Sums of squares for the gap of a 6-state chain with a matrix-product ground state

On an infinite chain with the states |0⟩, |1⟩, |2⟩, |3⟩, |4⟩, |5⟩, Ω has amplitudes ⋯A(s₁)A(s₂)⋯, where
A(0) = [[0,0,0], [1,0,0], [0,1,0]]
A(1) = [[1,0,0], [0,1,0], [0,0,1]]
A(2) = [[0,1,0], [0,0,−1], [0,0,0]]
A(3) = [[1,0,0], [0,0,0], [0,0,−1]]
A(4) = [[0,0,0], [0,0,0], [0,1,0]]
A(5) = [[0,1,0], [0,0,1], [0,0,0]]
In H = Σhᵢ, each h projects 2 adjacent sites on the kernel of their density matrix in Ω. Bound the bulk gap Δ.

All bounds are rounded outwards (lower ones down, upper ones up). The percentage width comes from the printed bounds, as does the percentage after “at least”, which is rounded down.

The entries of A(s₁)A(s₂) give the 2-site states that occur in Ω:
(1,1): |11⟩ + |13⟩ + |20⟩ + |31⟩ + |33⟩ + |50⟩
(1,2): |12⟩ + |15⟩ + |21⟩ + |32⟩ + |35⟩ + |51⟩
(1,3): −|22⟩ + |25⟩ − |52⟩ + |55⟩
(2,1): |01⟩ + |03⟩ + |10⟩
(2,2): |02⟩ + |05⟩ + |11⟩ − |20⟩ − |24⟩ + |50⟩ + |54⟩
(2,3): −|12⟩ + |15⟩ − |21⟩ + |23⟩ + |51⟩ − |53⟩
(3,1): |00⟩ + |40⟩
(3,2): |01⟩ + |10⟩ + |14⟩ − |30⟩ − |34⟩ + |41⟩
(3,3): −|02⟩ + |05⟩ + |11⟩ − |13⟩ − |31⟩ + |33⟩ − |42⟩ + |45⟩
They span 9 of 36 dimensions. Products of length 2 span all 3×3 matrices and 3 sites have exactly 9 zero-energy states. So on any longer stretch those differ only by their end indices, and Ω is the infinite chain's only one. The range of h, split into the parts P that it does not mix, is the orthogonal complement, spanned by these vectors:
P₁: |04⟩
P₂: |43⟩
P₃: |44⟩
P₄: |00⟩ − |40⟩
P₅: |01⟩ − |10⟩; |14⟩ + |30⟩; |14⟩ + |34⟩; |14⟩ − |41⟩; |01⟩ − |03⟩ − |14⟩
P₆: |13⟩ − |31⟩; |24⟩ + |54⟩; |42⟩ + |45⟩; |02⟩ − |13⟩ + |20⟩; |02⟩ + |24⟩ − |42⟩; |05⟩ + |13⟩ − |50⟩; |05⟩ + |20⟩ − |33⟩; |05⟩ + |24⟩ + |42⟩; |11⟩ + |42⟩ − |50⟩
P₇: |12⟩ − |21⟩; |15⟩ − |51⟩; |23⟩ + |53⟩; |32⟩ − |35⟩; |12⟩ + |23⟩ − |32⟩; |15⟩ − |23⟩ − |32⟩
P₈: |22⟩ + |25⟩; |22⟩ − |52⟩; |22⟩ + |55⟩

The transfer map E(X) = ΣA(s)XA(s)ᵀ is [[2,2,0], [1,1,2], [0,2,2]] on X₁₁,X₂₂,X₃₃, [[1,0], [1,1]] on X₁₂,X₂₃ (likewise transposed) and 0 on X₁₃ (likewise transposed). From (x + 1)x²(x − 1)⁴(x − 2)(x − 4) = 0 its top eigenvalue is λ = 4, with left eigenvector L = diag(1, 2, 2) and right R = diag(1, 1, 1). The next in modulus is 2, so the correlation length is 1.44.

One site has density matrix [[4,0,0,0,2,0], [0,5,0,−1,0,0], [0,0,3,0,0,−1], [0,−1,0,3,0,0], [2,0,0,0,2,0], [0,0,−1,0,0,3]]/20. A single mode Σₓe^(ikx)(Oₓ − ⟨O⟩)Ω is orthogonal to Ω, so Δ is at most its energy f/S, where f and S are the Fourier sums over all x of ⟨O₀†HOₓ⟩ and of the connected Cₓ = ⟨O₀†Oₓ⟩. The 9 best distinct bounds from the |s⟩⟨t|, with k the best multiple of π/2 or π/3 for each O:
O | ⟨O⟩ | C₀, C₁, C₂ | f | k | S | Δ ≤
|0⟩⟨1| | 0 | 1/4, 1/20, 3/160 | 0.3055 − (121/6440) cos k | 0 | 73/180 | 0.707
|0⟩⟨5| | 0 | 3/20, 1/40, 0 | 463/2576 + (9/644) cos k | 0 | 1/5 | 0.969
|1⟩⟨0| | 0 | 1/5, 1/20, 3/160 | 0.2636 + (27/644) cos k | 0 | 16/45 | 0.860
|1⟩⟨3| | −1/20 | 59/400, 7/200, 13/800 | 517/2576 + (177/6440) cos k | 0 | 567/2000 | 0.805
|1⟩⟨4| | 0 | 1/10, 1/40, 1/160 | 0.134 + (27/805) cos k | 0 | 1/6 | 1.01
|1⟩⟨5| | 0 | 3/20, 3/80, 1/64 | 661/3360 + (87/3220) cos k | 0 | 49/180 | 0.822
|2⟩⟨5| | −1/20 | 59/400, −3/200, 1/100 | 329/1840 − 0.0193 cos k | π | 143/720 | 0.998
|3⟩⟨1| | −1/20 | 99/400, 7/200, 13/800 | 207/560 − (1/280) cos k | 0 | 767/2000 | 0.955
|5⟩⟨1| | 0 | 1/4, 3/80, 1/64 | 0.364 + 0.0177 cos k | 0 | 67/180 | 1.03
Optimizing a plane wave of one tensor B that replaces the A's on 1, 2 sites (45, 270 parameters, 0.3 s) gives Δ ≤ 0.169, 0.150 at k = 0.

Lower bounds. Let εₘ be the least nonzero level of m consecutive terms with open ends. Terms more than 1 apart commute, so their products are ≥ 0, and ‖h‖ ≤ 1. Squaring the block and adding its translates, as Knabe did, then gives Δ ≥ (mεₘ − 1)/(m − 1), which no length below makes positive. More flexibly, a semidefinite program makes Σᵢⱼhᵢhⱼ/(m − |i − j|) − γΣhᵢ/m + Y⊗1 − 1⊗Y ≥ 0 on the block, where Y acts on the excited states of m − 1 terms, within each class of strings that they connect. Over all translates Y cancels and only distant products are missing, so H² ≥ γH and Δ ≥ γ.
m | largest matrix | εₘ ≥ | unknowns in Y | γ | seconds
2 | 56 | 0.2619 | 91 | fails (≈ −0.33) | 0.2
3 | 304 | 0.2465 | 4153 | 0.0934 | 31

What mattered at m = 3. Each version of that inequality is limited by a worst block state (uncertified), whose products at distance 0, 1, … add up to about the best γ, in units of its energy. With Y = 0 it has 24, 52, 24% of its energy on successive terms, whereas Y forces equal shares.
version | % of its energy in the leading parts of h | products by distance | γ
Y = 0 | P₄: 39, P₃: 21, P₁: 19, P₅: 18, the rest: 3 | 1.000, −1.136, 0.025 | none
no products beyond distance 1 | P₆: 79, P₇: 11, P₅: 10, P₈: <1, the rest: <1 | 1.000, −1.220 | none
full | P₆: 64, P₇: 19, P₅: 17, the rest: <1 | 1.0000, −0.9626, 0.0560 | 0.0934
The best trial state puts <1, <1, <1, <1, 16, 66, 18, <1% of its energy in P₁, P₂, P₃, P₄, P₅, P₆, P₇, P₈.

So 0.0934 ≤ Δ ≤ 0.150, a width of 38% of the upper bound. The level ε₃ exceeds Δ by at least 64%. A ring of 5 sites has gap 0.143 (uncertified).